Two unequal rooms joined by two doors

The hard box 0 < x < 17, 0 < y < 12 has a thin hard wall at x = 9, open for 0 < y < 1 and 2 < y < 6. Bound the lowest levels of the continuum −∇².

Bounds, including those on the lowest level's shift, are rounded outwards (lower ones down, upper ones up). Gaps, percentages and the shift come from the printed numbers.

Without the wall, the first levels are 433π²/41616 = 0.1027 and 865π²/41616 = 0.2051. With the doors shut, the first is 25π²/1296 = 0.190386. At energy E, the mode sin qy with q = mπ/12 has κ = √(q² − E), and with unit value at the wall and zero at both ends, its slope drops there by D = κ(coth 9κ + coth 8κ).

Weinstein's method lowers the levels by relaxing ψ = 0 on the wall to the single condition ∫gψ dy = 0. Take g = 2 on (1, 1.25), 2 on (1.25, 1.75), 7 on (1.75, 2), 12 on (6, 6.25) and 1 on (6.25, 12), so that G = ∫g sin qy dy = [2 cos(q) + 5 cos(7q/4) − 7 cos(2q) + 12 cos(6q) − 11 cos(25q/4) − cos(12q)]/q. At E = 0.167:

m | κ | D | G | G²/D ≤
1 | 0.31379i | −1.384 | 7.920 | −45.32
2 | 0.32735 | 0.6600 | −1.563 | 3.71
3 | 0.6707 | 1.341 | 1.583 | 1.87
4 | 0.9642 | 1.928 | 3.419 | 6.07
5 | 1.2436 | 2.487 | 5.973 | 14.35
6 | 1.5167 | 3.033 | −0.291 | 0.03
7 | 1.7865 | 3.573 | −1.806 | 0.92
8 | 2.054 | 4.108 | −0.170 | 0.01
9 | 2.3205 | 4.641 | 1.239 | 0.34
10 | 2.586 | 5.172 | −3.880 | 2.92

The later terms add at most 14.70, for a total of at most −0.4. A negative total means that the constraint removes the one level below E, so λ₁ ≥ 0.167. From above, let ψ solve −∇²ψ = Eψ in each room. Across the doors it is piecewise linear, with 0 at the ends and 0 at 0.5, 3 at 2.5, 6 at 4 and 4 at 5.5. Its transform is F = [−6 sin(2q) + 4 sin(5q/2) + 10/3 sin(4q) + 20/3 sin(11q/2) − 8 sin(6q)]/q². At E = 0.175:

m | κ | D | F | F²D ≤
1 | 0.32628i | −2.124 | 13.590 | −392.2
2 | 0.3149 | 0.6361 | 11.963 | 91.1
3 | 0.6647 | 1.329 | −0.752 | 0.8
4 | 0.9600 | 1.920 | −8.587 | 141.6
5 | 1.2404 | 2.481 | −5.322 | 70.3
6 | 1.514 | 3.028 | 0.764 | 1.8
7 | 1.784 | 3.568 | 1.746 | 10.9
8 | 2.052 | 4.104 | −0.263 | 0.3
9 | 2.319 | 4.638 | −0.176 | 0.2
10 | 2.5844 | 5.169 | 1.428 | 10.6

The later terms add at most 51.5, for a total of at most −13.1. This has the sign of ∫|∇ψ|² − Eψ², so λ₁ ≤ 0.175. With several functions of each kind the sums become matrices, whose negative eigenvalues count the levels. The first row below starts afresh, with a constant g on each piece of wall and a single hat function in each door, and later rows subdivide these, most finely near the wall's tips.

functions g, ψ | λ₁ | λ₂ | λ₃ | λ₄ | λ₁'s gap/shift | time
2, 2 | 0.158 to 0.179 | 0.2084 to 0.2135 | 0.359 to 0.382 | 0.4111 to 0.4172 | 120% | 0.1 s
8, 7 | 0.1718 to 0.1738 | 0.2110 to 0.2117 | 0.3719 to 0.3754 | 0.4142 to 0.4151 | 11% | 0.2 s
16, 16 | 0.17267 to 0.17308 | 0.2112 to 0.2115 | 0.3737 to 0.3744 | 0.4145 to 0.4148 | 2.3% | 0.2 s
34, 33 | 0.172853 to 0.172898 | 0.2113 to 0.2114 | 0.3740 to 0.3742 | 0.4146 to 0.4147 | 0.26% | 0.4 s

The shift of λ₁ from the shut room is 0.01748 to 0.01754, and the table divides by the first. That is 20% of what removing the wall would give, with 42% of it open.